Shooting with a truncated series for a quartic-plus-sextic potential on the line

(a) A particle on the line has H = −d²/dx² + V with V = x⁶/10 + 4x⁴ (ħ²/2m = 1). E₀ is its lowest energy. Enclose E₀ with a few terms of a Taylor series.
(b) As in (a), with V = x⁶ + 4x⁴.
(c) As in (a), with V = 2x⁶ + 4x⁴.

(a) The ground state has no node, so work among even states. By symmetry all formulas are written for x > 0.

Solve (H − E)Pφ = 0 by a series P = Σcₙxⁿ with c₀ = 1, and cut it off, leaving (H − E)Pφ = Rφ. If P > 0 and R ≥ 0, Barta's inequality gives E₀ ≥ E. If R ≤ 0 up to a first zero of P, then Pφ cut off there is a trial state, and E₀ ≤ E.

With E = 3/2 and φ = e^(−x²/2), n(n − 1)cₙ = (2n − 9/2)cₙ₋₂ − cₙ₋₄ + 4cₙ₋₆ + (1/10)cₙ₋₈. So c₂ = (−1/2)/2 = −1/4, c₄ = (−7/8 − 1)/12 = −5/32 and c₆ = (−75/64 + 1/4 + 4)/30 = 197/1920. Stopping there,
  P = 197x⁶/1920 − 5x⁴/32 − x²/4 + 1 = (x² − 2)²(197x²/1920 + 1/4) + x⁴/240 + 163x²/480 > 0
  R = 197x¹²/19200 + 379x¹⁰/960 − 289x⁸/384 + 335x⁶/768 = (83521/257280)x⁶(x² − 335/289)² + 197x¹²/19200 + 6017x¹⁰/85760 ≥ 0
so E₀ ≥ 3/2 = 1.5.

With E = 9/5 and φ = e^(−x²), n(n − 1)cₙ = (4n − 39/5)cₙ₋₂ − 4cₙ₋₄ + 4cₙ₋₆ + (1/10)cₙ₋₈. So c₂ = (1/5)/2 = 1/10 and c₄ = (41/50 − 4)/12 = −53/200. Stopping there,
  P(2) = 1 + 2/5 − 106/25 < 0
  −R = 53x¹⁰/2000 + 21x⁸/20 − 39x⁶/25 + 693x⁴/1000 = (338/385)x⁴(x² − 231/260)² + 53x¹⁰/2000 + 53x⁸/308 ≥ 0 up to x = 2
so E₀ ≤ 9/5 = 1.8.

So 1.50 ≤ E₀ ≤ 1.80, a gap of 18% of the zero-point energy. Numerically (uncertified) E₀ ≈ 1.696. On the same scale the lower bound misses it by 12%, and the upper by 6.1%.

(b) With E = 3/2 and φ = e^(−3x²/4), n(n − 1)cₙ = (3n − 6)cₙ₋₂ − (9/4)cₙ₋₄ + 4cₙ₋₆ + cₙ₋₈. So c₂ = 0/2 = 0, c₄ = (−9/4)/12 = −3/16 and c₆ = (−9/4 + 4)/30 = 7/120. Stopping there,
  P = 7x⁶/120 − 3x⁴/16 + 1 = (x² − 3)²(7x²/120 + 1/9) + 37x⁴/720 + 17x²/120 > 0
  R = 7x¹²/120 + 11x¹⁰/240 − 141x⁸/160 + 791x⁶/320 = x⁶(x² − 3)²(7x²/120 + 791/2880) + 349x¹⁰/2880 + 29x⁸/120 ≥ 0
so E₀ ≥ 3/2 = 1.5.

With E = 2 and φ = e^(−x²), n(n − 1)cₙ = (4n − 8)cₙ₋₂ − 4cₙ₋₄ + 4cₙ₋₆ + cₙ₋₈. So c₂ = 0/2 = 0 and c₄ = (−4)/12 = −1/3. Stopping there,
  P(2) = 1 − 16/3 < 0
  −R = x¹⁰/3 + 4x⁸/3 − 7x⁶/3 + 4x⁴/3 = (49/48)x⁴(x² − 8/7)² + x¹⁰/3 + 5x⁸/16 ≥ 0 up to x = 2
so E₀ ≤ 2.

So 1.50 ≤ E₀ ≤ 2.00, a gap of 28% of the zero-point energy. Numerically (uncertified) E₀ ≈ 1.797. On the same scale the lower bound misses it by 17%, and the upper by 11%.

(c) With E = 3/2 and φ = e^(−7x²/4), n(n − 1)cₙ = (7n − 12)cₙ₋₂ − (49/4)cₙ₋₄ + 4cₙ₋₆ + 2cₙ₋₈. So c₂ = 2/2 = 1 and c₄ = (16 − 49/4)/12 = 5/16. Stopping there,
  P = 5x⁴/16 + x² + 1 > 0
  R = 5x¹⁰/8 + 13x⁸/4 + 139x⁶/64 + 9x⁴/8 ≥ 0
so E₀ ≥ 3/2 = 1.5.

With E = 2 and φ = e^(−7x²/4), n(n − 1)cₙ = (7n − 25/2)cₙ₋₂ − (49/4)cₙ₋₄ + 4cₙ₋₆ + 2cₙ₋₈. So c₂ = (3/2)/2 = 3/4, c₄ = (93/8 − 49/4)/12 = −5/96 and c₆ = (−295/192 − 147/16 + 4)/30 = −1291/5760. Stopping there,
  P(2) = 1 + 3 − 5/6 − 1291/90 < 0
  −R = 1291x¹²/2880 + 1441x¹⁰/1440 − 93019x⁸/23040 + 5263x⁶/1280 = (1291/2880)x⁸(x² − 1)² + (683/360)x⁶(x² − 4/3)² + 7931x⁸/13824 + 76607x⁶/103680 ≥ 0 up to x = 2
so E₀ ≤ 2.

So 1.50 ≤ E₀ ≤ 2.00, a gap of 27% of the zero-point energy. Numerically (uncertified) E₀ ≈ 1.886. On the same scale the lower bound misses it by 20%, and the upper by 6.0%.